A lower bound worked in full for PNO, (4e, 4o)

The model geometry is linear, with these bond lengths in Å: N–O 1.18; P–N 1.52. H is the Coulomb Hamiltonian of 4 electrons in the 4 natural orbitals of a ¹A₁ CASSCF/cc-pVDZ solution, with 13 inner orbitals (9 a₁, 2 b₁, 2 b₂) kept full.

Orbitals (C2v labels; main atomic weights):
1 (b₁), 2 (b₂): mixed π; P 3p 53%, O 2p 29%
3 (b₁), 4 (b₂): π*(N–O, P–N); P 3p 44%, N 2p 37%

With E_pq = Σ_σ a†_pσ a_qσ, and leaving out the constant energy of the nuclei and inner orbitals, H = Σ h_pq E_pq + ½ Σ (pq|rs)(E_pq E_rs − δ_qr E_ps). The integrals below, rounded to whole millihartrees (mEh), define this finite model, whose lower bounds say nothing about the continuum. Those not related to them by permutation symmetry are zero.
h₁₁ = −1428, h₂₂ = −1428, h₃₃ = −1228, h₄₄ = −1228, h₁₃ = 103, h₂₄ = −103
(11|11) = 376, (22|22) = 376, (33|33) = 403, (44|44) = 403, (11|22) = 349, (11|33) = 378, (11|44) = 353, (22|33) = 353, (22|44) = 378, (33|44) = 374
(12|12) = 14, (13|13) = 125, (14|14) = 10, (23|23) = 10, (24|24) = 125, (34|34) = 15
(11|13) = −33, (11|24) = 35, (12|14) = −1, (12|23) = 1, (12|34) = −12, (13|22) = −35, (13|24) = −104, (13|33) = −39, (13|44) = −39, (14|23) = −10, (22|24) = 33, (24|33) = 39, (24|44) = 39

Enclose its lowest singlet energy E by a trial state and a certificate short enough to check.

Energy bounds are rounded outwards (lower ones down, upper ones up), and floors on eigenvalues and the certificate's constant are rounded down. Gaps come from the printed energies.

The determinant Φ with occupations |2200⟩ has E₀ = 2h₁₁ + 2h₂₂ + (11|11) + (22|22) + 4(11|22) − 2(12|12) = −3592. These orthogonal functions have its spin:
E₃₁E₄₂Φ, with squared norm 4 and coupling to Φ 4(13|24) − 2(14|23) = −396
E₃₁²Φ/2, with coupling to Φ (13|13) = 125, lies −2h₁₁ + 2h₃₃ − (11|11) + (33|33) − 4(11|22) + 4(22|33) + 2(12|12) − 2(23|23) = 451 above it
E₄₂²Φ/2, with coupling to Φ (24|24) = 125
E₃₁²E₄₂²Φ/4, with coupling to Φ 0
On Φ and these, H − E₀ has the lower triangle [0; −396, 2762; 125, −392, 451; 125, −392, 0, 451; 0, −396, 125, 125, 952]. The coefficients 1, 0.09, −0.19, −0.19, 0.08 give E ≤ −3592 − 91.7424/1.111 ≤ −3674.57. Full CI, which is numerically exact, gives E ≤ −3676.767, so the correlation energy E₀ − E is 84.767 mEh.

On 4 electrons, H is a sum over pairs of K = (h + h′)/3 + v, where h and h′ act on the pair's two electrons and v is their repulsion. A singlet has on average 3 singlet and 3 triplet pairs. Each costs at least K's lowest eigenvalue for its spin (the D condition). The normalized pair 11 has 2×(−1428)/3 + 376 = −576.0, and 12 has (−1428 − 1428)/3 + 349 ± 14. Here are K's blocks, as rounded lower triangles, each with a floor on its eigenvalues that was proved by exact elimination.
Singlet 11, 13, 22, 24, 33, 44: [−576.0; 1.9, −382.3; 14.0, 1.4, −576.0; −1.4, −22.0, −1.9, −382.3; 125.0, −6.6, 10.0, 0, −415.7; 10.0, 0, 125.0, 6.6, 15.0, −415.7] ≥ −650.3
Singlet 12, 14, 23, 34: [−589.0; −0.3, −522.3; 0.3, −116.0, −522.3; −114.0, −4.7, 4.7, −429.7] ≥ −648.5
Triplet 12, 14, 23, 34: [−617.0; 1.7, −542.3; 1.7, 92.0, −542.3; −94.0, −4.7, −4.7, −459.7] ≥ −661.0
Triplet 13, 24: [−632.3; −2.0, −632.3] ≥ −634.4
So E ≥ −3×650.3 − 3×661.0 = −3933.9, a gap of 303% of the correlation energy.

Holes give the Q condition. The full shell has the Fock elements F₁₁ = −1428 + 376 + 2×349 − 14 + 2×378 − 125 + 2×353 − 10 = 959, F₂₂ = −1428 + 376 + 2×349 − 14 + 2×353 − 10 + 2×378 − 125 = 959, F₃₃ = −1228 + 403 + 2×378 − 125 + 2×353 − 10 + 2×374 − 15 = 1235, F₄₄ = −1228 + 403 + 2×353 − 10 + 2×378 − 125 + 2×374 − 15 = 1235, F₁₃ = −118 and F₂₄ = 118, and the energy tr(h + F) = −924. Its 4 holes have −F for h and the same repulsion, and form 3 singlet and 3 triplet pairs.
Singlet 11, 13, 22, 24, 33, 44: [−263.3; 9.0, −228.3; 14.0, 1.4, −263.3; −1.4, −22.0, −9.0, −228.3; 125.0, 0.5, 10.0, 0, −420.3; 10.0, 0, 125.0, −0.5, 15.0, −420.3] ≥ −495.9
Singlet 12, 14, 23, 34: [−276.3; −5.3, −368.3; 5.3, −116.0, −368.3; −114.0, 0.3, −0.3, −434.3] ≥ −494.1
Triplet 12, 14, 23, 34: [−304.3; −3.3, −388.3; −3.3, 92.0, −388.3; −94.0, 0.3, 0.3, −464.3] ≥ −507.8
Triplet 13, 24: [−478.3; −2.0, −478.3] ≥ −480.4
So E ≥ −924 − 3×495.9 − 3×507.8 = −3935.1, a gap of 305%.

Subtracting squares first does better. Let γ_pq = ⟨E_pq⟩ and Γ_pq,rs = Σ_στ ⟨a†_pσ a†_qτ a_sτ a_rσ⟩ = Γ_qp,sr = Γ_rs,pq in a real state, so that ⟨H⟩ = Σ h_pq γ_pq + ½ Σ (pr|qs) Γ_pq,rs. ‖B‖² is ⟨B†B⟩ summed over any spin components, and P†_pq = a†_p↑a†_q↓ + a†_q↑a†_p↓ (one term if p = q).
s₁ = ‖E₁₃ − 0.67E₂₄ + 0.33E₃₁ − 0.31E₄₂‖² = 0.1089γ₁₁ + 0.0961γ₂₂ + γ₃₃ + 0.4489γ₄₄ + 1.1089Γ₁₃,₃₁ + 0.545Γ₂₄,₄₂ + 0.66Γ₁₁,₃₃ − 1.0622Γ₁₂,₃₄ − 1.5446Γ₁₄,₃₂ + 0.4154Γ₂₂,₄₄
s₂ = ‖E₂₄ + 0.22E₄₂ − 0.18E₃₁ + 0.11E₃₃‖² = 0.0324γ₁₁ + 0.0484γ₂₂ + 0.0121γ₃₃ + γ₄₄ − 0.0396γ₁₃ + 0.0324Γ₁₃,₃₁ + 1.0484Γ₂₄,₄₂ + 0.0121Γ₃₃,₃₃ − 0.36Γ₁₂,₃₄ − 0.0396Γ₁₃,₃₃ − 0.0792Γ₁₄,₃₂ + 0.44Γ₂₂,₄₄ + 0.2684Γ₂₃,₄₃
s₃ = ‖P†₁₁ + 0.94P†₂₂ + 0.28P†₄₄ + 0.26P†₃₃‖² = 2.0296 − γ₁₁ − 0.8836γ₂₂ − 0.0676γ₃₃ − 0.0784γ₄₄ + 0.5Γ₁₁,₁₁ + 0.4418Γ₂₂,₂₂ + 0.0338Γ₃₃,₃₃ + 0.0392Γ₄₄,₄₄ + 0.94Γ₁₁,₂₂ + 0.26Γ₁₁,₃₃ + 0.28Γ₁₁,₄₄ + 0.2444Γ₂₂,₃₃ + 0.2632Γ₂₂,₄₄ + 0.0728Γ₃₃,₄₄
s₄ = ‖P†₁₂ − 0.21P†₃₄ + 0.16P†₁₄‖² = 2.1394 − 1.0256γ₁₁ − γ₂₂ − 0.0441γ₃₃ − 0.0697γ₄₄ + 0.0672γ₁₃ − 0.32γ₂₄ + Γ₁₂,₁₂ + Γ₁₂,₂₁ + 0.0256Γ₁₄,₁₄ + 0.0256Γ₁₄,₄₁ + 0.0441Γ₃₄,₃₄ + 0.0441Γ₃₄,₄₃ + 0.32Γ₁₂,₁₄ − 0.42Γ₁₂,₃₄ + 0.32Γ₁₂,₄₁ − 0.42Γ₁₂,₄₃ − 0.0672Γ₁₄,₃₄ − 0.0672Γ₁₄,₄₃
s₅ = ‖P†₂₂ − 0.95P†₁₁ + 0.2P†₄₄ − 0.17P†₃₃‖² = 1.9714 − 0.9025γ₁₁ − γ₂₂ − 0.0289γ₃₃ − 0.04γ₄₄ + 0.45125Γ₁₁,₁₁ + 0.5Γ₂₂,₂₂ + 0.01445Γ₃₃,₃₃ + 0.02Γ₄₄,₄₄ − 0.95Γ₁₁,₂₂ + 0.1615Γ₁₁,₃₃ − 0.19Γ₁₁,₄₄ − 0.17Γ₂₂,₃₃ + 0.2Γ₂₂,₄₄ − 0.034Γ₃₃,₄₄
s₆ = ‖E₁₄ − 0.94E₂₃ − 0.13E₁₂‖² = 0.0169γ₂₂ + 0.8836γ₃₃ + γ₄₄ − 0.26γ₂₄ + 0.0169Γ₁₂,₂₁ + Γ₁₄,₄₁ + 0.8836Γ₂₃,₃₂ − 0.26Γ₁₂,₄₁ + 0.2444Γ₁₃,₂₂ − 1.88Γ₁₃,₄₂
s₇ = ‖E₂₃ + 0.9E₁₄ − 0.27E₁₂‖² = 0.0729γ₂₂ + γ₃₃ + 0.81γ₄₄ − 0.486γ₂₄ + 0.0729Γ₁₂,₂₁ + 0.81Γ₁₄,₄₁ + Γ₂₃,₃₂ − 0.486Γ₁₂,₄₁ − 0.54Γ₁₃,₂₂ + 1.8Γ₁₃,₄₂
s₈ = ‖P†₁₁ + 0.79P†₁₃‖² = 2.2482 − 1.6241γ₁₁ − 0.6241γ₃₃ − 1.58γ₁₃ + 0.5Γ₁₁,₁₁ + 0.6241Γ₁₃,₁₃ + 0.6241Γ₁₃,₃₁ + 1.58Γ₁₁,₁₃

In ⟨H⟩ − 150s₁ − 80s₂ − 36s₃ − 21.5s₄ − 22s₅ − 27.1s₆ − 6.3s₇ − 2.4s₈, these coefficients change:
constant: −2.0296×36 − 2.1394×21.5 − 1.9714×22 − 2.2482×2.4 ≥ −167.83
γ₁₁: −1428 − 0.1089×150 − 0.0324×80 + 36 + 1.0256×21.5 + 0.9025×22 + 1.6241×2.4 ≈ −1365.12
γ₂₂: −1428 − 0.0961×150 − 0.0484×80 + 0.8836×36 + 21.5 + 22 − 0.0169×27.1 − 0.0729×6.3 ≈ −1371.89
γ₃₃: −1228 − 150 − 0.0121×80 + 0.0676×36 + 0.0441×21.5 + 0.0289×22 − 0.8836×27.1 − 6.3 + 0.6241×2.4 ≈ −1403.7
γ₄₄: −1228 − 0.4489×150 − 80 + 0.0784×36 + 0.0697×21.5 + 0.04×22 − 27.1 − 0.81×6.3 ≈ −1402.34
γ₁₃: 206 + 0.0396×80 − 0.0672×21.5 + 1.58×2.4 ≈ 211.52
γ₂₄: −206 + 0.32×21.5 + 0.26×27.1 + 0.486×6.3 ≈ −189.01
Γ₁₁,₁₁: 188 − 0.5×36 − 0.45125×22 − 0.5×2.4 ≈ 158.87
Γ₁₂,₁₂: 349 − 21.5 = 327.5
Γ₁₂,₂₁: 14 − 21.5 − 0.0169×27.1 − 0.0729×6.3 ≈ −8.42
Γ₁₃,₁₃: 378 − 0.6241×2.4 ≈ 376.5
Γ₁₃,₃₁: 125 − 1.1089×150 − 0.0324×80 − 0.6241×2.4 ≈ −45.42
Γ₁₄,₁₄: 353 − 0.0256×21.5 ≈ 352.45
Γ₁₄,₄₁: 10 − 0.0256×21.5 − 27.1 − 0.81×6.3 ≈ −22.75
Γ₂₂,₂₂: 188 − 0.4418×36 − 0.5×22 ≈ 161.1
Γ₂₃,₃₂: 10 − 0.8836×27.1 − 6.3 ≈ −20.25
Γ₂₄,₄₂: 125 − 0.545×150 − 1.0484×80 ≈ −40.62
Γ₃₃,₃₃: 201.5 − 0.0121×80 − 0.0338×36 − 0.01445×22 ≈ 199
Γ₃₄,₃₄: 374 − 0.0441×21.5 ≈ 373.05
Γ₃₄,₄₃: 15 − 0.0441×21.5 ≈ 14.05
Γ₄₄,₄₄: 201.5 − 0.0392×36 − 0.02×22 ≈ 199.65
Γ₁₁,₁₃: −66 − 1.58×2.4 ≈ −69.79
Γ₁₁,₂₂: 14 − 0.94×36 + 0.95×22 = 1.06
Γ₁₁,₃₃: 125 − 0.66×150 − 0.26×36 − 0.1615×22 ≈ 13.09
Γ₁₁,₄₄: 10 − 0.28×36 + 0.19×22 = 4.1
Γ₁₂,₁₄: 70 − 0.32×21.5 = 63.12
Γ₁₂,₃₄: −208 + 1.0622×150 + 0.36×80 + 0.42×21.5 = −10.84
Γ₁₂,₄₁: −2 − 0.32×21.5 + 0.26×27.1 + 0.486×6.3 ≈ 1.23
Γ₁₂,₄₃: −20 + 0.42×21.5 = −10.97
Γ₁₃,₂₂: 2 − 0.2444×27.1 + 0.54×6.3 ≈ −1.22
Γ₁₃,₃₃: −78 + 0.0396×80 ≈ −74.83
Γ₁₃,₄₂: −20 + 1.88×27.1 − 1.8×6.3 ≈ 19.61
Γ₁₄,₃₂: −208 + 1.5446×150 + 0.0792×80 ≈ 30.03
Γ₁₄,₃₄: −78 + 0.0672×21.5 ≈ −76.56
Γ₁₄,₄₃: 0.0672×21.5 ≈ 1.44
Γ₂₂,₃₃: 10 − 0.2444×36 + 0.17×22 ≈ 4.94
Γ₂₂,₄₄: 125 − 0.4154×150 − 0.44×80 − 0.2632×36 − 0.2×22 ≈ 13.61
Γ₂₃,₄₃: 78 − 0.2684×80 ≈ 56.53
Γ₃₃,₄₄: 15 − 0.0728×36 + 0.034×22 ≈ 13.13
Sharing each, unrounded, among its equal moments gives new integrals, and a new K.
Singlet 11, 13, 22, 24, 33, 44: [−592.34; 0.50, −591.86; 1.06, −0.86, −592.41; −1.41, −2.20, 2.12, −587.37; 13.09, −3.06, 4.94, 0, −537.80; 4.10, 0, 13.61, 10.60, 13.13, −535.59] ≥ −595.99
Singlet 12, 14, 23, 34: [−593.26; 0.67, −592.79; 1.25, 3.01, −592.44; −10.91, −2.30, −3.24, −548.24] ≥ −595.98
Triplet 12, 14, 23, 34: [−576.42; −0.56, −547.28; 0.75, −27.01, −551.95; 0.07, −3.75, 3.24, −576.35] ≥ −576.94
Triplet 13, 24: [−501.01; −21.80, −506.12] ≥ −525.53
So E ≥ −167.83 − 3×595.99 − 3×576.94 = −3686.62, a gap of 12%, and with the short trial state −3686.62 ≤ E ≤ −3674.57.

What each square buys, with the weights optimized afresh each time:
square | E ≥ with those up to it | E ≥ with all but it
s₁ | −3732.0 | −3910
s₂ | −3718.5 | −3710.9
s₃ | −3701.9 | −3714.3
s₄ | −3700.4 | −3701.9
s₅ | −3695.9 | −3700.0
s₆ | −3690.0 | −3693.6
s₇ | −3687.7 | −3687.7
s₈ | −3684.7 | −3687.7

A semidefinite program over all squares of aa, a†a† and a†a (DQG) certifies −3680.79 (a gap of 4.7%, in 0.02 s). Adding T1 and T2′, the sums of two squares of cubic operators whose three-electron terms cancel, gives −3678.100 (a gap of 1.6%, in 0.05 s).